Zero-point energy of ⁹Be¹⁹F⁻ from local energies

The ¹Σ⁺ state of ⁹Be¹⁹F⁻, not rotating, is modelled in cm⁻¹ on the whole line by

H = −13.35 d²/dx² + V, V = 19290y² + 600y³ + 1000y⁴, y = 1 − e⁻ˣ < 1.

Here x = 2.2(r − 1.428) for a bond length r in Å, and the reduced mass 6.1126 u gives the kinetic coefficient K = 13.35. V was fitted to CCSD(T)/def2-TZVPPD energies from 1.20 to 1.87 Å (rms error 8 cm⁻¹ about its unrounded minimum) and made to keep a single well outside that range; the rounded numbers define H.

Enclose the lowest eigenvalue E₀, and test the spectroscopic formulas for ⁹Be¹⁹F⁻ against it. All claims are about this model, not about experiment.

Bounds, including any figure marked "at least", are rounded outwards (lower ones down, upper ones up). Slacks and percentages come from the printed numbers.

Expanding, V = 19290(x² − 0.9689x³ + 0.5885x⁴ + …). Perturbation theory then gives levels Y₀₀ + ωₑ(v + ½) − ωₑxₑ(v + ½)², with ωₑ = 2√(13.35·19290) = 1014.93152, ωₑxₑ = 11.71325 and Dunham's constant Y₀₀ = 0.20480.

A Morse curve D(y − η)² has levels (2v + 1)√(KD)(1 − η) − K(v + ½)². With D = 19234 and η = −0.00027, V minus that curve is about −0.001402 − 10.39y + 56y² + 600y³ + 1000y⁴, which is at least −0.3 (lowest at y = 0.049). So

E₀ ≥ √(13.35·19234)·1.00027 − 13.35/4 − 0.3 ≥ 503.2.

For A = d/dx + W(y), H = K A†A + U with U = V − KW² + K(1 − y)dW/dy, so E₀ ≥ min U. A linear W repeats the Morse comparison. A term wy² in W would cancel the 600y³ at w ≈ 0.591, and keeps U bounded below for |w| < √(1000/13.35) = 8.65. Take

W = −0.4845 + 38.03y + 0.59y²,
U ≈ 504.567 + 0.01428y − 25.97y² + 0.9134y³ + 995.4y⁴.

U has minima 504.394 at y = −0.115 and 504.400 at y = 0.114, so E₀ ≥ 504.39. That removes 77% of the Morse bound's slack. It is still 0.35 under the best upper bound below, 504.737360. In an uncertified grid solution the discarded K⟨A†A⟩ accounts for 0.00067 cm⁻¹, and the rest is the mean of U above the bound.

From above, take φ = exp(−37.62x − 38.1e⁻ˣ). Integrating by parts, 76.2⟨yⁿ⁺¹⟩ = (0.96 − n)⟨yⁿ⟩ + n⟨yⁿ⁻¹⟩, so ⟨y⟩ = 0.01260, ⟨y²⟩ = 0.013116746, ⟨y³⟩ = 0.0001516 and ⟨y⁴⟩ = 0.00051235. The kinetic energy is 13.35·37.62/2, and

E₀ ≤ ⟨H⟩ ≈ 251.11350 + 253.02203 + 0.09099 + 0.51235, at most 504.7389.

The local energy Hφ/φ ≈ 505.56 − 20.35y − 88.99y² + 600y³ + 1000y⁴ has variance σ² = 4.4415. Also V ≥ 19300(y + 0.0008)² − 3, which puts E₁ above 1490. Temple's inequality, E₀ ≥ ⟨H⟩ − σ²/(E₁ − ⟨H⟩), then lowers ⟨H⟩ by 4.4415/(1490 − 504.7389) ≈ 0.00451, to E₀ ≥ 504.7343.

Now multiply φ by a polynomial F(y). Any positive ψ gives Barta's bound E₀ ≥ min Hψ/ψ, which is the factorization with W = −ψ′/ψ; a linear program chooses F for it. Temple's bound uses the F of lowest energy (Ritz's). Each slack is the distance below 504.737360, relative to the anharmonic shift |E₀ − ωₑ/2| = 2.73.

degree ≤ | Barta | slack | Temple | slack | Ritz (upper) | time
0 | 480.8 | 877% | 504.7343 | 0.11% | 504.7389 | 100 ms
2 | 503.6 | 42% | 504.7349 | 0.090% | 504.7387 | 400 ms
4 | 504.23 | 19% | 504.737283 | 0.0028% | 504.737378 | 400 ms
6 | 504.718 | 0.71% | 504.737358 | 7.3×10⁻⁵% | 504.737360 | 600 ms
8 | 504.7360 | 0.050% | 504.737359 | 3.7×10⁻⁵% | 504.737360 | 1.3 s

Barta's certificate for degree ≤ 6 is F = 1 + 0.00518y + 0.03157y² − 0.1677y³ − 0.375y⁴ − 0.273y⁵. Its local energy dips to 504.7199 at y = −0.237, 504.7183 at y = −0.018 and 504.7185 at y = 0.171, while φ has an rms width of 0.11 in y. Sturm's theorem shows that neither F nor (H − 504.718)(Fφ)/φ has a root with y ≤ 1.

Barta's bound passes Temple's for φ alone at degree 8. For ⁹Be¹⁹F⁻ the best enclosure is 504.737359 ≤ E₀ ≤ 504.737360 cm⁻¹. Hence ωₑ/2 = 507.47 is too high by at least 2.7, ωₑ/2 − ωₑxₑ/4 = 504.537 is too low by at least 0.19 and ωₑ/2 − ωₑxₑ/4 + Y₀₀ = 504.74225 is too high by at least 0.0048.

Gaps and ratios use the printed bounds unless stated. Intermediate decimals and uncertified values are each rounded from full precision, but the tested formulas use the printed constants. The final lower bound is the table's at degree 8, and the worked certificates are lower rungs.